Casimir bounds for a Heisenberg magnet on two squares that share a corner

Site i has spin sᵢ and spin vector Sᵢ (ħ = 1). Enclose the lowest eigenvalue E₀ of
  (a) H = S₁·S₂ + S₁·S₃ + S₂·S₄ + S₃·S₄ + S₄·S₅ + S₄·S₆ + S₅·S₇ + S₆·S₇, with spin 1/2 on sites 1 and 7; 1 on sites 2, 3, 4, 5 and 6
  (b) H = 2S₁·S₂ + 2S₁·S₃ + S₂·S₄ + S₃·S₄ + S₄·S₅ + S₄·S₆ + 2S₅·S₇ + 2S₆·S₇, with spin 5/2 on sites 1, 2, 3, 5, 6 and 7; 1/2 on site 4

Bounds are rounded outwards (lower ones down, upper ones up). Percentages come from the rounded numbers as printed.

(a) Giving each term its own lowest eigenvalue, E₀ ≥ −12. Larger blocks can do better, and the addition of angular momenta solves some of them.

If the spins of two groups of sites add up to p ≥ q, the scalar product of their spin vectors is at least −q(p + 1). Allowing stars (a site with some of its neighbours), write H as the sum of the left sides in
  S₁·(S₂ + S₃) ≥ −(1/2)·3 = −3/2
  S₄·(S₂ + S₃ + S₅ + S₆) ≥ −1·5 = −5
  S₇·(S₅ + S₆) ≥ −3/2
So E₀ ≥ −8. Allowing bipartite blocks (two groups with every bond between them) gains nothing.

For an upper bound, take the state with
  S₁ + S₄ + S₇ (spin 2) and S₂ + S₃ + S₅ + S₆ (spin 4) coupled to spin 2 up, with scalar product −10 and ⟨S₁ᶻ⟩ = ⟨S₇ᶻ⟩ = −1/3, ⟨S₂ᶻ⟩ = ⟨S₃ᶻ⟩ = ⟨S₅ᶻ⟩ = ⟨S₆ᶻ⟩ = 5/6, ⟨S₄ᶻ⟩ = −2/3
In a group of sites at its largest spin p, Sᵢ acts as sᵢ/p times the group's spin, and an inner bond gives sᵢsⱼ. The moments follow from a rule: if spins p and q are coupled to total spin S with Sᶻ = S, the first has the mean z component [S(S+1) + p(p+1) − q(q+1)]/(2S + 2). This gives ⟨H⟩ = −5/8 − 5/8 − 5/4 − 5/4 − 5/4 − 5/4 − 5/8 − 5/8 = −15/2 = −7.5.

Hence −8 ≤ E₀ ≤ −7.5, a gap of 6.7% of the trial energy's depth below the spectrum's mean (at 0). Numerically (uncertified) E₀ ≈ −7.8593, so the upper bound has 72% of the slack.

(b) Term by term, E₀ ≥ −77.

Allowing stars, write H as the sum of the left sides in
  2S₁·(S₂ + S₃) ≥ −2·(5/2)·6 = −30
  S₄·(S₂ + S₃ + S₅ + S₆) ≥ −(1/2)·11 = −11/2
  2S₇·(S₅ + S₆) ≥ −30
So E₀ ≥ −131/2 = −65.5. Allowing bipartite blocks gains nothing.

For an upper bound, take the state with
  S₂ + S₃ (spin 5) and S₁ coupled to spin 5/2 up, with scalar product −15 and ⟨S₁ᶻ⟩ = −25/14, ⟨S₂ᶻ⟩ = ⟨S₃ᶻ⟩ = 15/7
  S₅ + S₆ (spin 5) and S₄ + S₇ (spin 3) coupled to spin 2 up, with scalar product −18 and ⟨S₄ᶻ⟩ = −1/3, ⟨S₅ᶻ⟩ = ⟨S₆ᶻ⟩ = 2, ⟨S₇ᶻ⟩ = −5/3
A bond between separate factors of the state gives ⟨Sᵢᶻ⟩⟨Sⱼᶻ⟩. This gives ⟨H⟩ = 2·(−15/2) + 2·(−15/2) + (15/7)·(−1/3) + (15/7)·(−1/3) − 3/2 − 3/2 + 2·(−15/2) + 2·(−15/2) = −451/7 ≤ −64.4285.

Hence −65.5 ≤ E₀ ≤ −64.4285, a gap of 1.7% of the trial energy's depth below the spectrum's mean (at 0).